Exact dimer ground states of a spin-(3/2, 3/2, ½, ½) chain with two dimers per cell

Each cell n ∈ ℤ has spins aₙ, bₙ, cₙ and dₙ of lengths 3/2, 3/2, ½ and ½ (ħ = 1), in that order. With Tₙ = aₙ + bₙ and Uₙ = cₙ + dₙ,

H = D + λV, D = Σₙ [0.5 Tₙ² + 0.5 Uₙ²], V = Σₙ [cₙ·Tₙ + bₙ·Uₙ + aₙ₊₁·Uₙ].

Singlets on these dimers have energy 0. Bracket the range −λ₋ ≤ λ ≤ λ₊ in which no state is lower.

Bounds are rounded outwards (lower ones down, upper ones up), but values after ≈ are rounded to the nearest. Percentages come from the printed bounds.

If C is a spin, or a sum of spins, outside a dimer of total spin T, and has length at most ℓ, then −r T²/2 ≤ C·T ≤ ℓ T²/2, with r = 1 for ℓ = ½ and ℓ + 1 otherwise, the triplet being the worst case. H ≥ 0 as long as each dimer's term in D pays for its terms in λV.

For λ > 0, the terms of V, grouped by dimer, obey cₙ·Tₙ ≥ −Tₙ²/2 and (bₙ + aₙ₊₁)·Uₙ ≥ −4 Uₙ²/2, so λ₊ ≥ 1/4. H is also the sum of the translates of

0.5 T₁² + 0.5 U₁² + λ[c₁·T₁ + b₁·U₁ + a₂·U₁],

which on a₁…a₂ first turns negative at |λ| = 0.3160 for total spin ½, 0.4168 for 3/2, 0.6920 for 5/2 and 1.1599 for 7/2 (and no sooner for any other), so λ₊ ≥ 0.316.

Any state with ⟨λV⟩ < 0 wins once |λ| > ⟨D⟩/|⟨V⟩|. Trial states that gained little or nothing are left out. As a product state that repeats every two cells, couple a₁ + c₁ (spin 2) with b₁ to total spin ½, pointing up, so that ⟨a₁·b₁⟩ = −27/8, ⟨b₁·c₁⟩ = −9/8, ⟨aᶻ₁⟩ = 3/4, ⟨cᶻ₁⟩ = 1/4 and ⟨bᶻ₁⟩ = −1/2; likewise a₂ + c₂ with b₂, pointing down; point d₁ up and d₂ down. Per cell this has ⟨D⟩ = 5/4 and ⟨V⟩ = −37/16, so λ₊ ≤ 20/37 ≈ 0.5405. The best state of a finite run, with singlets elsewhere, gives λ₊ ≤ 0.4709 on a₁…b₂ (total spin 1) and 0.4590 on a₁…d₂ (1). Matrix-product states of bond dimension χ give λ₊ ≤ 1.5931/3.8981 ≤ 0.4087 (χ = 4), 1.4610/3.7391 ≤ 0.3908 (χ = 8) and 1.4371/3.6876 ≤ 0.3898 (χ = 16). Sharing each term among its copies in a cluster, equally or optimally, gives these lower bounds on λ₊:

best cluster tried of each length | equal shares | optimized | short of 0.3898 by | time
a₁…a₂ | 0.316 | 0.316 | 19% | 0.04 s
a₁…b₂ | 0.364 | 0.370 | 5.1% | 0.09 s
a₁…c₂ | 0.3729 | 0.373 | 4.3% | 0.2 s
a₁…d₂ | 0.315 | 0.373 | 4.3% | 1 s
c₁…c₃ | 0.302 | 0.377 | 3.3% | 5 s

So 0.377 ≤ λ₊ ≤ 0.3898. The lower bound comes from the row c₁…c₃, and the upper from the state with χ = 16, by separate certificates that are not printed.

For λ < 0, the terms of −V, grouped by dimer, obey −cₙ·Tₙ ≥ −(1/2) Tₙ²/2 and −(bₙ + aₙ₊₁)·Uₙ ≥ −3 Uₙ²/2, so λ₋ ≥ 1/3. H is also the sum of the translates of

0.5 T₂² + 0.25 U₁² + 0.25 U₂² + λ[c₂·T₂ + b₂·U₂ + a₂·U₁],

which on c₁…d₂ first turns negative at |λ| = 0.50296 for total spin 0, 0.5137 for 1, 0.6298 for 2 and 0.8398 for 3 (and no sooner for any other), so λ₋ ≥ 0.502.

As a product state that repeats every two cells, couple b₁ + d₁ (spin 2) with a₁ to total spin ½, pointing up, so that ⟨a₁·b₁⟩ = −27/8, ⟨a₁·d₁⟩ = −9/8, ⟨bᶻ₁⟩ = 3/4, ⟨dᶻ₁⟩ = 1/4 and ⟨aᶻ₁⟩ = −1/2; likewise b₂ + d₂ with a₂, pointing down; point c₁ up and c₂ down. Per cell this has ⟨D⟩ = 5/4 and ⟨V⟩ = 13/8, so λ₋ ≤ 10/13 ≈ 0.7692. Finite runs give λ₋ ≤ 0.6123 on a₁…b₂ (total spin 1) and 0.5999 on a₁…d₂ (1). Matrix-product states give λ₋ ≤ 1.4429/2.5997 ≤ 0.5551 (χ = 4), 1.3237/2.4579 ≤ 0.5386 (χ = 8), 1.2747/2.3790 ≤ 0.5359 (χ = 16) and 1.2724/2.3799 ≤ 0.5347 (χ = 32). The shares printed above for c₁…d₂ are rounded, so its optimized bound below is higher. Clusters give these lower bounds on λ₋:

best cluster tried of each length | equal shares | optimized | short of 0.5347 by | time
a₁…a₂ | 0.464 | 0.464 | 13% | 0.03 s
c₁…d₂ | 0.5029 | 0.503 | 5.9% | 0.04 s
b₁…d₂ | 0.362 | 0.513 | 4.1% | 0.07 s
a₁…d₂ | 0.393 | 0.514 | 3.9% | 0.7 s
d₁…d₃ | 0.393 | 0.514 | 3.9% | 4 s

So 0.514 ≤ λ₋ ≤ 0.5347. The lower bound comes from the row a₁…d₂, and the upper from the state with χ = 32, by separate certificates that are not printed.